Which rows of the Q and G conditions a lower bound can do without

Example 1: triplet cyanic acid, in cc-pVDZ

Triplet cyanic acid (CHNO, SMILES OC#N). Its nuclei are fixed at these points, in Å:
O −0.035 1.029 0
C 0.485 −0.171 0
N −0.23 −1.189 0
H −1.011 1.119 0
We keep 16 electrons in 44 localized ROHF/cc-pVDZ orbitals of the triplet, and freeze 6 core electrons. Filled in Hartree–Fock: 1 = sp(O), 2 = pz(O), 3 = σ(O–C), 4 = σ(O–H), 5 = σ(C–N), 6 = πz(C–N), 7 = sp(N). Half filled: 8 = sp(C), 9 = p(N). Empty: 10 = σ*(O–C), 11 = σ*(O–H), 12 = σ*(C–N), 13 = πz*(C–N). Outer (empty, and beyond the valence shells): 14–22 = s, px, py, pz, dxy, dyz, dz², dxz, dx²−y² on O; 23–31 = s, px, py, pz, dxy, dyz, dz², dxz, dx²−y² on C; 32–40 = s, px, py, pz, dxy, dyz, dz², dxz, dx²−y² on N; 41–44 = s, px, py, pz on H.

H is the Hamiltonian in these orbitals, defined by its integrals rounded to doubles, and E₀ is its lowest triplet energy, in this finite basis and not the continuum. Energies are in millihartree, measured from the Hartree–Fock energy, rounded to −167.62812 hartree. Hartree–Fock means the solution that our iterations reach, which need not be the lowest. Bounds are proved, rounding errors included, and other numbers are only computed. The bounds are rounded outwards, and the windows between them come from the printed numbers, as do percentages. A solve can stop short of its optimum, usually by under 0.1 millihartree, so two solves of the same program can differ slightly.

A lower bound L comes from a semidefinite program that writes H − L as a sum of squares, plus terms that vanish at this electron number and spin. The P, Q and G conditions supply the squares O†O in which O is a sum of terms a_p a_q (P), of terms a†_p a†_q (Q), or of terms a†_p a_q and a constant (G). We take the state with S_z = S. The dual program minimizes the energy over one- and two-electron density matrices that give the vanishing terms a zero mean and no allowed square a negative one. No real state need have these relaxed density matrices. A square's mean is a quadratic form in its coefficients, so each condition says that this form's matrix has no negative eigenvalue. To write it, we normal-order the terms with respect to Hartree–Fock, and count distinct products of spin-orbital operators as orthonormal.

An upper bound comes from a trial state, for which we try two or more choices of orbitals and starting point, suggested by a rough solve of a larger program that also has squares of cubic operators, and keep the most promising. Apart from the bound, we compute the state's second-order perturbation correction, from a random sample of its terms if there are too many to sum.

A selected-CI trial state of about 500,000 determinants in localized orbitals gives E₀ ≤ −428.1, and second-order perturbation theory would lower its energy by 23.4. P, Q and G give E₀ ≥ −612.3, so the window between the bounds is 184.2 wide.

Each of P, Q and G splits into blocks by the spin of O, with a row for each of its orthonormal two-operator terms. The table describes an optimal certificate. A block's weight is the sum of its squared coefficients, its rank counts the orthogonal squares that weigh over 1 millihartree, and its slack is the mean of its squares in the trial state.
block | rows | rank | weight | slack
same-spin P | 1892 | 1091 | 93000 | 13.5
opposite-spin P | 1936 | 1228 | 110000 | 34.5
same-spin Q | 1892 | 7 | 110 | 0.7
opposite-spin Q | 1936 | 26 | 1900 | 8.0
spin-conserving G | 3872 | 488 | 99000 | 107.2
spin-flip G | 3872 | 360 | 28000 | 20.2

We now remove rows from Q and G, to make the program smaller. We sort the orbitals into classes: n = 1, 2, 7 (filled, on one atom); f = 3–6 (other filled); h = 8, 9 (half filled); e = 10–13 (empty valence); o = 14–44 (outer). The rows n†o of G are the terms a†_p a_q with p in n and q in o, the rows n†o† of Q are the terms a†_p a†_q, and ∗ is any orbital. Each round tries several removals, solves each roughly to find its loss, and keeps the one that loses least per row. We then solve that one accurately, so its bound can differ a little from what the loss suggests. Before solving, we find the rows' weight in the present certificate, and their deletion cost: the mean that the squares would have at the relaxed density matrices, where they now vanish, if we just deleted those terms.

A round's candidates are all such sets of rows, each within one block, that hold over 3.5% of the rows left in Q and G, counting as one any that would remove the same pairs of orbitals from the same block. With P, Q and G alone, we pass over any candidate that has 30% or more of the weight that Q and G began with. If we have more than eight to choose from, we try the four with the lowest value of (deletion cost + 0.01 × weight + 0.3)/rows^1.5, and four others at random. We leave out of the tables any whose solve doesn't converge. We stop after 11 rounds, or sooner if our losses reach half the window of P, Q and G, or if a round has fewer than four removals to compare.

Round 1, with 11572 rows of Q and G. We try 8 of the 14 candidates.
removal | rows | weight | deletion cost
(a) o†o† from same-spin Q | 930 | 0.0 | 0.01
(b) o†∗† from same-spin Q | 1736 | 6.1 | 0.19
(c) ∗†∗† from same-spin Q | 1892 | 110 | 0.00
(d) o†∗† from opposite-spin Q | 1767 | 43 | 14.7
(e) o†o from spin-conserving G | 1922 | 20000 | 43.3
(f) o†∗ from spin-flip G | 2728 | 5000 | 20.8
(g) ∗†o from spin-flip G | 2728 | 25000 | 29.7
(h) ∗†∗ from spin-flip G | 3872 | 28000 | 0.00
Losses (here and below, from the unrounded bounds), smallest first: (a) 0.01, (b) 0.14, (c) 0.37, (d) 7.6, (f) 19.7, (g) 24.4, (h) 27.2, (e) 2240.
We remove (a), which leaves E₀ ≥ −612.3, a window of 184.2.

Round 2, with 10642 rows of Q and G. We try 8 of the 13 candidates.
removal | rows | weight | deletion cost
(a) o†∗† from same-spin Q | 806 | 6.0 | 0.17
(b) ∗†∗† from same-spin Q | 962 | 110 | 0.00
(c) o†∗† from opposite-spin Q | 1767 | 43 | 14.7
(d) ∗†∗† from opposite-spin Q | 1936 | 1900 | 0.00
(e) o†o from spin-conserving G | 1922 | 20000 | 43.3
(f) o†∗ from spin-conserving G | 2728 | 21000 | 269
(g) o†∗ from spin-flip G | 2728 | 5000 | 20.8
(h) ∗†o from spin-flip G | 2728 | 25000 | 29.7
Losses, smallest first: (a) 0.13, (b) 0.36, (c) 7.6, (d) 13.1, (g) 19.7, (h) 24.5, (e) 2250, (f) 3310.
We remove (a), which leaves E₀ ≥ −612.4, a window of 184.3.

Round 3, with 9836 rows of Q and G. We try 8 of the 19 candidates.
removal | rows | weight | deletion cost
(a) o†o† from opposite-spin Q | 961 | 8.2 | 8.2
(b) o†∗† from opposite-spin Q | 1767 | 43 | 14.7
(c) ∗†∗† from opposite-spin Q | 1936 | 1900 | 0.00
(d) f†∗ from spin-conserving G | 352 | 36000 | 263
(e) o†∗ from spin-conserving G | 2728 | 21000 | 269
(f) e†∗ from spin-flip G | 352 | 2600 | 21.4
(g) o†o from spin-flip G | 1922 | 4900 | 4.5
(h) o†∗ from spin-flip G | 2728 | 5000 | 20.8
Losses, smallest first: (a) 5.7, (g) 6.7, (b) 7.6, (c) 13.1, (f) 17.5, (h) 19.7, (d) 3340, (e) 3370.
We remove (g), which leaves E₀ ≥ −619.1, a window of 191.0.

Round 4, with 7914 rows of Q and G. We try 8 of the 20 candidates.
removal | rows | weight | deletion cost
(a) f†∗† from opposite-spin Q | 336 | 1100 | 15.9
(b) o†o† from opposite-spin Q | 961 | 8.7 | 8.7
(c) o†∗† from opposite-spin Q | 1767 | 50 | 15.4
(d) ∗†∗† from opposite-spin Q | 1936 | 1900 | 0.00
(e) ∗†f from spin-conserving G | 352 | 3100 | 295
(f) f†∗ from spin-flip G | 352 | 11000 | 26.8
(g) o†∗ from spin-flip G | 806 | 63 | 19.1
(h) ∗†e from spin-flip G | 352 | 1100 | 12.9
Losses, smallest first: (b) 5.8, (a) 7.1, (c) 7.7, (h) 9.9, (g) 13.0, (d) 13.1, (f) 16.9, (e) 2520.
We remove (c), which leaves E₀ ≥ −626.8, a window of 198.7.

Round 5, with 6147 rows of Q and G. We try 8 of the 27 candidates.
removal | rows | weight | deletion cost
(a) e†o from spin-conserving G | 248 | 8600 | 23.3
(b) o†f from spin-conserving G | 248 | 100 | 92.0
(c) n†∗ from spin-flip G | 264 | 7700 | 19.5
(d) e†∗ from spin-flip G | 352 | 1400 | 22.4
(e) o†f from spin-flip G | 248 | 9.8 | 9.0
(f) o†e from spin-flip G | 248 | 45 | 1.0
(g) o†∗ from spin-flip G | 806 | 72 | 21.8
(h) ∗†∗ from spin-flip G | 1950 | 24000 | 0.00
Losses, smallest first: (f) 1.1, (e) 6.9, (g) 14.3, (c) 14.8, (d) 15.3, (h) 23.1, (a) 116, (b) 224.
We remove (f), which leaves E₀ ≥ −627.9, a window of 199.8.

Round 6, with 5899 rows of Q and G. We try 8 of the 25 candidates.
removal | rows | weight | deletion cost
(a) e†o from spin-conserving G | 248 | 8800 | 23.5
(b) ∗†f from spin-conserving G | 352 | 3300 | 307
(c) n†∗ from spin-flip G | 264 | 7500 | 18.9
(d) e†o from spin-flip G | 248 | 880 | 1.5
(e) e†∗ from spin-flip G | 352 | 1100 | 21.2
(f) o†f from spin-flip G | 248 | 9.4 | 8.7
(g) o†∗ from spin-flip G | 558 | 25 | 20.2
(h) ∗†∗ from spin-flip G | 1702 | 22000 | 0.00
Losses, smallest first: (d) 2.1, (f) 6.6, (g) 13.2, (c) 14.3, (e) 14.4, (h) 22.0, (a) 116, (b) 3020.
We remove (d), which leaves E₀ ≥ −630.0, a window of 201.9.

Round 7, with 5651 rows of Q and G. We try 8 of the 23 candidates.
removal | rows | weight | deletion cost
(a) f†o from spin-conserving G | 248 | 32000 | 68.7
(b) e†∗ from spin-conserving G | 352 | 10000 | 244
(c) o†f from spin-conserving G | 248 | 100 | 92.3
(d) o†o from spin-conserving G | 1922 | 23000 | 46.8
(e) o†f from spin-flip G | 248 | 8.7 | 8.1
(f) o†∗ from spin-flip G | 558 | 24 | 19.1
(g) ∗†o from spin-flip G | 558 | 18000 | 25.7
(h) ∗†∗ from spin-flip G | 1454 | 20000 | 0.00
Losses, smallest first: (e) 6.1, (f) 12.3, (g) 16.6, (h) 19.9, (c) 224, (a) 484, (b) 3030, (d) 3260.
We remove (h), which leaves E₀ ≥ −649.9, a window of 221.8.

Round 8, with 4197 rows of Q and G. We try 8 of the 20 candidates.
removal | rows | weight | deletion cost
(a) ∗†∗† from same-spin Q | 156 | 110 | 0.00
(b) ∗†∗† from opposite-spin Q | 169 | 500 | 0.00
(c) h†∗ from spin-conserving G | 176 | 11000 | 80.0
(d) e†o from spin-conserving G | 248 | 11000 | 27.3
(e) e†∗ from spin-conserving G | 352 | 12000 | 265
(f) o†o from spin-conserving G | 1922 | 26000 | 53.9
(g) o†∗ from spin-conserving G | 2728 | 27000 | 312
(h) ∗†f from spin-conserving G | 352 | 3700 | 333
Losses, smallest first: (a) 0.40, (b) 7.4, (d) 143, (c) 1260, (e) 3370, (h) 4130, (f) 4350, (g) 6740.
We remove (a), which leaves E₀ ≥ −650.3, a window of 222.2.

Round 9, with 4041 rows of Q and G. We try 8 of the 19 candidates.
removal | rows | weight | deletion cost
(a) ∗†∗† from opposite-spin Q | 169 | 510 | 0.00
(b) h†∗ from spin-conserving G | 176 | 11000 | 80.6
(c) e†∗ from spin-conserving G | 352 | 12000 | 266
(d) o†n from spin-conserving G | 186 | 120 | 109
(e) o†e from spin-conserving G | 248 | 500 | 16.2
(f) o†o from spin-conserving G | 1922 | 26000 | 54.0
(g) o†∗ from spin-conserving G | 2728 | 27000 | 311
(h) ∗†n from spin-conserving G | 264 | 2600 | 231
Losses, smallest first: (a) 7.7, (e) 53.5, (d) 256, (b) 1840, (c) 4220, (f) 4350, (h) 4490, (g) 6740.
We remove (a), which leaves E₀ ≥ −658.0, a window of 229.9.

Round 10, with 3872 rows of Q and G. We try 8 of the 18 candidates.
removal | rows | weight | deletion cost
(a) n†∗ from spin-conserving G | 264 | 32000 | 197
(b) h†∗ from spin-conserving G | 176 | 11000 | 85.1
(c) e†o from spin-conserving G | 248 | 11000 | 28.0
(d) e†∗ from spin-conserving G | 352 | 13000 | 271
(e) o†f from spin-conserving G | 248 | 110 | 98.4
(f) o†e from spin-conserving G | 248 | 500 | 17.1
(g) o†o from spin-conserving G | 1922 | 27000 | 53.5
(h) o†∗ from spin-conserving G | 2728 | 27000 | 307
Losses, smallest first: (f) 53.7, (c) 155, (e) 225, (g) 4360, (h) 6750, (b) 7870, (d) 11100, (a) 26100.
We remove (f), which leaves E₀ ≥ −711.7, a window of 283.6.

In all, removing 69% of the rows of Q and G has taken the window from 184.2 to 283.6.

Example 2: the aminoxyl radical with the three bonds at N each 16° out of plane, in cc-pVDZ

The definitions and methods carry over from above, with every symbol now referring to this example.

The aminoxyl radical (H₂NO, SMILES N[O]), with the three bonds at N each 16° out of plane. Its nuclei are fixed at these points, in Å:
N 0.536 0.152 0
O −0.718 −0.09 0
H3 0.994 −0.17 0.849
H4 0.994 −0.17 −0.849
We keep 13 electrons in 36 localized ROHF/cc-pVDZ orbitals of the doublet, and freeze 4 core electrons. Filled in Hartree–Fock: 1 = σ(N–O), 2 = π(N–O), 3 = σ(N–H3), 4 = σ(N–H4), 5 = s(O), 6 = pz(O). Half filled: 7 = π*(N–O). Empty: 8 = σ*(N–O), 9 = σ*(N–H3), 10 = σ*(N–H4). Outer (empty, and beyond the valence shells): 11–19 = s, px, py, pz, dxy, dyz, dz², dxz, dx²−y² on N; 20–28 = s, px, py, pz, dxy, dyz, dz², dxz, dx²−y² on O; 29–32 = s, px, py, pz on H3; 33–36 = s, px, py, pz on H4.

H is the Hamiltonian in these orbitals, defined by its integrals rounded to doubles, and E₀ is its lowest doublet energy, in this finite basis and not the continuum. Energies are in millihartree, measured from the Hartree–Fock energy, rounded to −130.39866 hartree.

A selected-CI trial state of about 500,000 determinants in natural orbitals gives E₀ ≤ −354.7, and second-order perturbation theory would lower its energy by 11.6. P, Q and G give E₀ ≥ −467.8, so the window between the bounds is 113.1 wide.

The table describes an optimal certificate.
block | rows | rank | weight | slack
same-spin P | 1260 | 747 | 83000 | 10.1
opposite-spin P | 1296 | 832 | 100000 | 24.0
same-spin Q | 1260 | 3 | 84 | 0.4
opposite-spin Q | 1296 | 17 | 1600 | 4.8
spin-conserving G | 2592 | 333 | 86000 | 60.0
spin-flip G | 2592 | 254 | 26000 | 13.7

We now remove rows from Q and G, to make the program smaller. We sort the orbitals into classes: n = 5, 6 (filled, on one atom); f = 1–4 (other filled); h = 7 (half filled); e = 8–36 (empty). The rows n†e of G are the terms a†_p a_q with p in n and q in e, the rows n†e† of Q are the terms a†_p a†_q, and ∗ is any orbital.

Round 1, with 7740 rows of Q and G. We try 8 of the 19 candidates.
removal | rows | weight | deletion cost
(a) e†e† from same-spin Q | 812 | 0.0 | 0.03
(b) e†∗† from same-spin Q | 1218 | 56 | 0.10
(c) ∗†∗† from same-spin Q | 1260 | 84 | 0.00
(d) ∗†∗† from opposite-spin Q | 1296 | 1600 | 0.00
(e) e†∗ from spin-conserving G | 2088 | 25000 | 363
(f) ∗†f from spin-conserving G | 288 | 2800 | 273
(g) e†∗ from spin-flip G | 2088 | 6200 | 32.7
(h) ∗†e from spin-flip G | 2088 | 24000 | 36.1
Losses (here and below, from the unrounded bounds), smallest first: (a) 0.03, (b) 0.09, (c) 0.10, (d) 8.5, (g) 19.2, (h) 19.9, (f) 1240, (e) 3130.
We remove (a), which leaves E₀ ≥ −467.8, a window of 113.1.

Round 2, with 6928 rows of Q and G. We try 8 of the 19 candidates.
removal | rows | weight | deletion cost
(a) f†∗† from same-spin Q | 268 | 63 | 0.07
(b) e†∗† from same-spin Q | 406 | 48 | 0.08
(c) ∗†∗† from same-spin Q | 448 | 72 | 0.00
(d) f†∗† from opposite-spin Q | 272 | 1100 | 15.7
(e) ∗†∗† from opposite-spin Q | 1296 | 1600 | 0.00
(f) e†e from spin-flip G | 1682 | 6100 | 6.0
(g) e†∗ from spin-flip G | 2088 | 6200 | 32.7
(h) ∗†e from spin-flip G | 2088 | 24000 | 36.1
Losses, smallest first: (b) 0.06, (a) 0.07, (c) 0.08, (d) 5.8, (f) 6.9, (e) 8.4, (g) 19.2, (h) 19.9.
We remove (b), which leaves E₀ ≥ −467.9, a window of 113.2.

Round 3, with 6522 rows of Q and G. We try 8 of the 21 candidates.
removal | rows | weight | deletion cost
(a) f†e† from opposite-spin Q | 232 | 40 | 0.71
(b) e†e† from opposite-spin Q | 841 | 19 | 19.0
(c) e†∗† from opposite-spin Q | 1247 | 82 | 22.4
(d) ∗†∗† from opposite-spin Q | 1296 | 1600 | 0.00
(e) e†e from spin-conserving G | 1682 | 24000 | 65.1
(f) e†∗ from spin-conserving G | 2088 | 25000 | 363
(g) ∗†f from spin-conserving G | 288 | 2800 | 273
(h) ∗†e from spin-flip G | 2088 | 24000 | 36.1
Losses, smallest first: (a) 0.86, (b) 6.9, (c) 7.5, (d) 8.5, (h) 19.8, (g) 1540, (e) 2200, (f) 3270.
We remove (a), which leaves E₀ ≥ −468.8, a window of 114.1.

Round 4, with 6290 rows of Q and G. We try 8 of the 19 candidates.
removal | rows | weight | deletion cost
(a) e†e† from opposite-spin Q | 841 | 18 | 17.4
(b) e†∗† from opposite-spin Q | 1015 | 42 | 20.3
(c) ∗†∗† from opposite-spin Q | 1064 | 1400 | 0.00
(d) ∗†f from spin-conserving G | 288 | 2900 | 275
(e) f†∗ from spin-flip G | 288 | 13000 | 26.7
(f) e†f from spin-flip G | 232 | 20 | 18.9
(g) e†e from spin-flip G | 1682 | 6300 | 6.2
(h) e†∗ from spin-flip G | 2088 | 6300 | 33.3
Losses, smallest first: (a) 6.3, (b) 6.6, (g) 7.4, (c) 7.6, (f) 8.5, (e) 16.6, (h) 19.7, (d) 1710.
We remove (g), which leaves E₀ ≥ −476.2, a window of 121.5.

Round 5, with 4608 rows of Q and G. We try 8 of the 18 candidates.
removal | rows | weight | deletion cost
(a) e†e† from opposite-spin Q | 841 | 17 | 16.8
(b) e†∗† from opposite-spin Q | 1015 | 44 | 19.7
(c) ∗†∗† from opposite-spin Q | 1064 | 1300 | 0.00
(d) e†f from spin-conserving G | 232 | 210 | 202
(e) e†∗ from spin-conserving G | 2088 | 27000 | 381
(f) f†∗ from spin-flip G | 288 | 11000 | 20.0
(g) e†∗ from spin-flip G | 406 | 34 | 27.7
(h) ∗†e from spin-flip G | 406 | 17000 | 31.5
Losses, smallest first: (a) 6.4, (b) 6.9, (c) 8.4, (f) 11.1, (g) 12.3, (h) 13.1, (d) 698, (e) 4290.
We remove (b), which leaves E₀ ≥ −483.1, a window of 128.4.

Round 6, with 3593 rows of Q and G. We try 8 of the 19 candidates.
removal | rows | weight | deletion cost
(a) n†∗ from spin-conserving G | 144 | 17000 | 104
(b) e†e from spin-conserving G | 1682 | 29000 | 75.7
(c) ∗†n from spin-conserving G | 144 | 1600 | 132
(d) f†e from spin-flip G | 232 | 11000 | 20.5
(e) e†f from spin-flip G | 232 | 21 | 19.8
(f) e†∗ from spin-flip G | 406 | 37 | 30.7
(g) ∗†n from spin-flip G | 144 | 85 | 11.5
(h) ∗†f from spin-flip G | 288 | 200 | 21.9
Losses, smallest first: (g) 6.7, (e) 9.1, (h) 10.1, (d) 11.1, (f) 13.0, (c) 336, (a) 618, (b) 3610.
We remove (f), which leaves E₀ ≥ −496.1, a window of 141.4.

Round 7, with 3187 rows of Q and G. We try 8 of the 18 candidates.
removal | rows | weight | deletion cost
(a) e†f from spin-conserving G | 232 | 230 | 225
(b) ∗†n from spin-conserving G | 144 | 1600 | 141
(c) n†e from spin-flip G | 116 | 580 | 1.0
(d) n†∗ from spin-flip G | 144 | 630 | 1.2
(e) f†e from spin-flip G | 232 | 730 | 0.89
(f) f†∗ from spin-flip G | 288 | 810 | 1.5
(g) ∗†e from spin-flip G | 406 | 1600 | 1.9
(h) ∗†∗ from spin-flip G | 504 | 1800 | 0.00
Losses, smallest first: (c) 0.82, (e) 0.87, (d) 1.0, (f) 1.1, (h) 1.2, (g) 1.2, (b) 373, (a) 769.
We remove (h), which leaves E₀ ≥ −497.3, a window of 142.6.

Round 8, with 2683 rows of Q and G. There are 12 candidates.
removal | rows | weight | deletion cost
(a) n†e from spin-conserving G | 116 | 19000 | 73.4
(b) n†∗ from spin-conserving G | 144 | 21000 | 116
(c) e†n from spin-conserving G | 116 | 95 | 90.8
(d) e†f from spin-conserving G | 232 | 230 | 226
(e) e†e from spin-conserving G | 1682 | 33000 | 80.5
(f) ∗†n from spin-conserving G | 144 | 1700 | 144
(g) ∗†f from spin-conserving G | 288 | 3800 | 325
Losses, smallest first: (c) 219, (f) 634, (a) 668, (d) 780, (b) 1550, (g) 3390, (e) 4420.
We remove (c), which leaves E₀ ≥ −716.1, a window of 361.4.

In all, removing 67% of the rows of Q and G has taken the window from 113.1 to 361.4.

Example 3: HC≡C···H···NO with H1 1.45 Å from C2 and 1.18 Å from N (doublet), in STO-3G

The definitions and methods carry over from above, with every symbol now referring to this example.

The reacting complex HC≡C···H···NO, with H1 1.45 Å from C2 and 1.18 Å from N, in a straight line. Its nuclei are fixed at these points, in Å:
H1 0.338 0.191 0
C2 0.127 −1.244 0
C3 −0.046 −2.425 0
H4 −0.199 −3.464 0
N 0.509 1.358 0
O −0.523 1.972 0
We keep 21 electrons in 18 localized ROHF/STO-3G orbitals of the doublet, and freeze 8 core electrons. Filled in Hartree–Fock: 1 = σ(C2–H1–N), 2 = σ(C2–C3), 3 = πz(C2–C3), 4 = π(C2–C3), 5 = σ(C3–H4), 6 = s(N), 7 = σ(N–O), 8 = π(N–O), 9 = πz(N–O), 10 = s(O). Half filled: 11 = sp(C2) + p(N) − p(O). Empty: 12 = σ*(C2–H1–N), 13 = σ*(C2–C3), 14 = πz*(C2–C3), 15 = π*(C2–C3), 16 = σ*(C3–H4), 17 = πz*(N–O), 18 = σ*(N–O).

H is the Hamiltonian in these orbitals, defined by its integrals rounded to doubles, and E₀ is its lowest doublet energy, in this finite basis and not the continuum. Energies are in millihartree, measured from the Hartree–Fock energy, rounded to −203.25835 hartree.

The T2′ condition supplies (C + u)†(C + u) + (C + v)(C + v)†, whose three-body parts cancel. Here C is a sum of cubic terms a†_p a_q a_r, and u and v are sums of single annihilators. We take the state with S_z = S, and use the terms of T2′ that change S_z by ½.

A selected-CI trial state of about 2 million determinants in localized orbitals gives E₀ ≤ −337.6, and second-order perturbation theory would lower its energy by 0.06. P, Q and G give E₀ ≥ −426.7, so the window between the bounds is 89.1 wide.

We also impose T2′ on the 3872 index triples pqr with at least two indices occupied in the mean field, and keep it throughout this search. Then E₀ ≥ −364.1, a window of 26.5.

The table describes an optimal certificate, apart from its T2′ squares. With T2′, the ranks can depend on how many squares our solver starts with, and need not be what the optimum requires.
block | rows | rank | weight | slack
same-spin P | 306 | 12 | 57 | 0.0
opposite-spin P | 324 | 30 | 1600 | 2.2
same-spin Q | 306 | 20 | 670 | 0.2
opposite-spin Q | 324 | 43 | 5800 | 2.1
spin-conserving G | 648 | 42 | 8400 | 8.7
spin-flip G | 648 | 22 | 890 | 0.5

We now remove rows from Q and G, to make the program smaller. We sort the orbitals into classes: c = 9, 17 (most correlated, with an occupation in the trial state more than 0.1 from Hartree–Fock's); f = 1–8, 10 (other filled); h = 11 (half filled); e = 12–16, 18 (other empty). The rows c†e of G are the terms a†_p a_q with p in c and q in e, the rows c†e† of Q are the terms a†_p a†_q, and ∗ is any orbital.

Round 1, with 1926 rows of Q and G. We try 8 of the 33 candidates.
removal | rows | weight | deletion cost
(a) f†e† from same-spin Q | 108 | 130 | 0.09
(b) e†∗† from same-spin Q | 174 | 130 | 0.33
(c) c†∗ from spin-conserving G | 72 | 640 | 44.1
(d) f†f from spin-conserving G | 162 | 2400 | 74.3
(e) ∗†c from spin-conserving G | 72 | 730 | 44.1
(f) f†f from spin-flip G | 162 | 23 | 0.18
(g) ∗†f from spin-flip G | 324 | 26 | 3.2
(h) ∗†∗ from spin-flip G | 648 | 890 | 0.00
Losses (here and below, from the unrounded bounds), smallest first: (a) 0.03, (f) 0.07, (b) 0.11, (g) 0.52, (h) 1.6, (e) 11.7, (c) 15.3, (d) 643.
We remove (a), which leaves E₀ ≥ −364.1, a window of 26.5.

Round 2, with 1818 rows of Q and G. We try 8 of the 33 candidates.
removal | rows | weight | deletion cost
(a) e†∗† from same-spin Q | 66 | 4.6 | 0.22
(b) e†∗† from opposite-spin Q | 180 | 150 | 24.6
(c) e†e from spin-conserving G | 72 | 1700 | 67.8
(d) ∗†e from spin-conserving G | 216 | 4700 | 165
(e) f†f from spin-flip G | 162 | 22 | 0.18
(f) e†∗ from spin-flip G | 216 | 48 | 3.5
(g) ∗†f from spin-flip G | 324 | 26 | 3.2
(h) ∗†∗ from spin-flip G | 648 | 900 | 0.00
Losses, smallest first: (a) 0.07, (e) 0.11, (g) 0.55, (f) 0.90, (h) 1.7, (b) 9.6, (c) 1780, (d) 1850.
We remove (e), which leaves E₀ ≥ −364.2, a window of 26.6.

Round 3, with 1656 rows of Q and G. We try 8 of the 32 candidates.
removal | rows | weight | deletion cost
(a) e†∗† from same-spin Q | 66 | 4.6 | 0.22
(b) e†f from spin-conserving G | 108 | 90 | 90.2
(c) e†e from spin-conserving G | 72 | 1700 | 67.9
(d) ∗†e from spin-conserving G | 216 | 4700 | 165
(e) f†∗ from spin-flip G | 162 | 710 | 3.6
(f) e†∗ from spin-flip G | 216 | 37 | 2.9
(g) ∗†f from spin-flip G | 162 | 2.8 | 2.5
(h) ∗†∗ from spin-flip G | 486 | 760 | 0.00
Losses, smallest first: (a) 0.08, (g) 0.45, (f) 0.91, (e) 1.6, (h) 1.6, (b) 38.9, (c) 1790, (d) 1860.
We remove (a), which leaves E₀ ≥ −364.3, a window of 26.7.

Round 4, with 1590 rows of Q and G. We try 8 of the 30 candidates.
removal | rows | weight | deletion cost
(a) f†f† from same-spin Q | 72 | 53 | 0.01
(b) c†∗† from opposite-spin Q | 68 | 1200 | 2.7
(c) f†∗† from opposite-spin Q | 243 | 5400 | 33.4
(d) e†e from spin-conserving G | 72 | 1700 | 68.0
(e) e†f from spin-flip G | 108 | 2.4 | 2.3
(f) e†∗ from spin-flip G | 216 | 37 | 2.8
(g) ∗†f from spin-flip G | 162 | 2.8 | 2.5
(h) ∗†∗ from spin-flip G | 486 | 760 | 0.00
Losses, smallest first: (a) 0.03, (e) 0.42, (g) 0.45, (f) 0.91, (h) 1.6, (b) 6.7, (c) 14.2, (d) 1790.
We remove (a), which leaves E₀ ≥ −364.3, a window of 26.7.

Round 5, with 1518 rows of Q and G. We try 8 of the 29 candidates.
removal | rows | weight | deletion cost
(a) ∗†∗† from same-spin Q | 60 | 250 | 0.00
(b) e†∗† from opposite-spin Q | 180 | 150 | 24.7
(c) ∗†∗ from spin-conserving G | 648 | 8400 | 1.4
(d) e†f from spin-flip G | 108 | 2.4 | 2.3
(e) e†e from spin-flip G | 72 | 34 | 0.35
(f) e†∗ from spin-flip G | 216 | 36 | 2.8
(g) ∗†f from spin-flip G | 162 | 2.8 | 2.4
(h) ∗†∗ from spin-flip G | 486 | 770 | 0.00
Losses, smallest first: (a) 0.16, (d) 0.41, (g) 0.44, (e) 0.60, (f) 0.90, (h) 1.6, (b) 9.6, (c) 2360.
We remove (a), which leaves E₀ ≥ −364.5, a window of 26.9.

Round 6, with 1458 rows of Q and G. We try 8 of the 27 candidates.
removal | rows | weight | deletion cost
(a) f†∗† from opposite-spin Q | 243 | 5100 | 33.3
(b) ∗†e from spin-conserving G | 216 | 4700 | 164
(c) f†e from spin-flip G | 108 | 670 | 3.3
(d) f†∗ from spin-flip G | 162 | 780 | 3.6
(e) e†e from spin-flip G | 72 | 34 | 0.35
(f) e†∗ from spin-flip G | 216 | 37 | 2.8
(g) ∗†f from spin-flip G | 162 | 3.1 | 2.4
(h) ∗†∗ from spin-flip G | 486 | 840 | 0.00
Losses, smallest first: (g) 0.46, (e) 0.61, (f) 0.92, (c) 1.7, (d) 1.7, (h) 1.7, (a) 14.2, (b) 1870.
We remove (g), which leaves E₀ ≥ −365.0, a window of 27.4.

Round 7, with 1296 rows of Q and G. We try 8 of the 24 candidates.
removal | rows | weight | deletion cost
(a) f†f† from opposite-spin Q | 81 | 4000 | 27.7
(b) e†∗ from spin-conserving G | 216 | 1800 | 162
(c) f†e from spin-flip G | 108 | 300 | 0.80
(d) e†e from spin-flip G | 72 | 21 | 0.21
(e) e†∗ from spin-flip G | 108 | 22 | 0.31
(f) ∗†c from spin-flip G | 72 | 49 | 0.56
(g) ∗†e from spin-flip G | 216 | 330 | 0.60
(h) ∗†∗ from spin-flip G | 324 | 380 | 0.00
Losses, smallest first: (d) 0.41, (e) 0.48, (f) 0.52, (h) 1.2, (c) 1.2, (g) 1.2, (a) 13.1, (b) 1860.
We remove (h), which leaves E₀ ≥ −366.2, a window of 28.6.

Round 8, with 972 rows of Q and G. We try 8 of the 24 candidates.
removal | rows | weight | deletion cost
(a) f†e† from opposite-spin Q | 108 | 92 | 0.82
(b) e†∗† from opposite-spin Q | 180 | 130 | 24.6
(c) ∗†∗† from opposite-spin Q | 324 | 5400 | 0.00
(d) c†f from spin-conserving G | 36 | 16 | 1.6
(e) f†e from spin-conserving G | 108 | 3100 | 89.1
(f) e†f from spin-conserving G | 108 | 89 | 89.4
(g) ∗†f from spin-conserving G | 324 | 2600 | 187
(h) ∗†∗ from spin-conserving G | 648 | 9100 | 1.6
Losses, smallest first: (a) 1.1, (d) 1.6, (b) 9.9, (c) 15.8, (f) 40.1, (e) 134, (g) 818, (h) 2490.
We remove (a), which leaves E₀ ≥ −367.3, a window of 29.7.

Round 9, with 864 rows of Q and G. We try 8 of the 23 candidates.
removal | rows | weight | deletion cost
(a) c†∗† from opposite-spin Q | 68 | 1200 | 2.4
(b) e†e† from opposite-spin Q | 36 | 19 | 17.7
(c) ∗†∗† from opposite-spin Q | 216 | 4500 | 0.00
(d) c†f from spin-conserving G | 36 | 16 | 1.8
(e) h†∗ from spin-conserving G | 36 | 340 | 37.0
(f) ∗†f from spin-conserving G | 324 | 2700 | 190
(g) ∗†e from spin-conserving G | 216 | 5400 | 167
(h) ∗†∗ from spin-conserving G | 648 | 9500 | 1.6
Losses, smallest first: (d) 1.8, (a) 7.1, (b) 7.6, (c) 14.7, (e) 57.4, (f) 860, (g) 2240, (h) 2670.
We remove (d), which leaves E₀ ≥ −369.0, a window of 31.4.

Round 10, with 828 rows of Q and G. We try 8 of the 22 candidates.
removal | rows | weight | deletion cost
(a) c†∗† from opposite-spin Q | 68 | 1300 | 3.2
(b) f†f† from opposite-spin Q | 81 | 3300 | 26.1
(c) f†∗† from opposite-spin Q | 135 | 4400 | 31.8
(d) ∗†∗† from opposite-spin Q | 216 | 4800 | 0.00
(e) f†c from spin-conserving G | 36 | 280 | 2.3
(f) f†f from spin-conserving G | 162 | 2500 | 77.0
(g) ∗†f from spin-conserving G | 288 | 2700 | 189
(h) ∗†∗ from spin-conserving G | 612 | 9200 | 1.5
Losses, smallest first: (e) 4.1, (a) 8.5, (b) 12.9, (c) 15.2, (d) 16.2, (f) 720, (g) 858, (h) 2670.
We remove (d), which leaves E₀ ≥ −385.2, a window of 47.6.

Round 11, with 612 rows of Q and G. We try 8 of the 16 candidates.
removal | rows | weight | deletion cost
(a) c†e from spin-conserving G | 24 | 36 | 0.22
(b) c†∗ from spin-conserving G | 36 | 520 | 49.9
(c) f†c from spin-conserving G | 36 | 300 | 2.8
(d) e†c from spin-conserving G | 24 | 11 | 2.5
(e) ∗†c from spin-conserving G | 72 | 800 | 49.9
(f) ∗†f from spin-conserving G | 288 | 2800 | 177
(g) ∗†h from spin-conserving G | 36 | 570 | 33.0
(h) ∗†∗ from spin-conserving G | 612 | 10000 | 2.4
Losses, smallest first: (a) 1.3, (d) 2.8, (c) 5.4, (e) 20.8, (b) 20.9, (g) 63.6, (f) 887, (h) 4470.
We remove (a), which leaves E₀ ≥ −386.4, a window of 48.8.

In all, removing 69% of the rows of Q and G has taken the window from 26.5 to 48.8.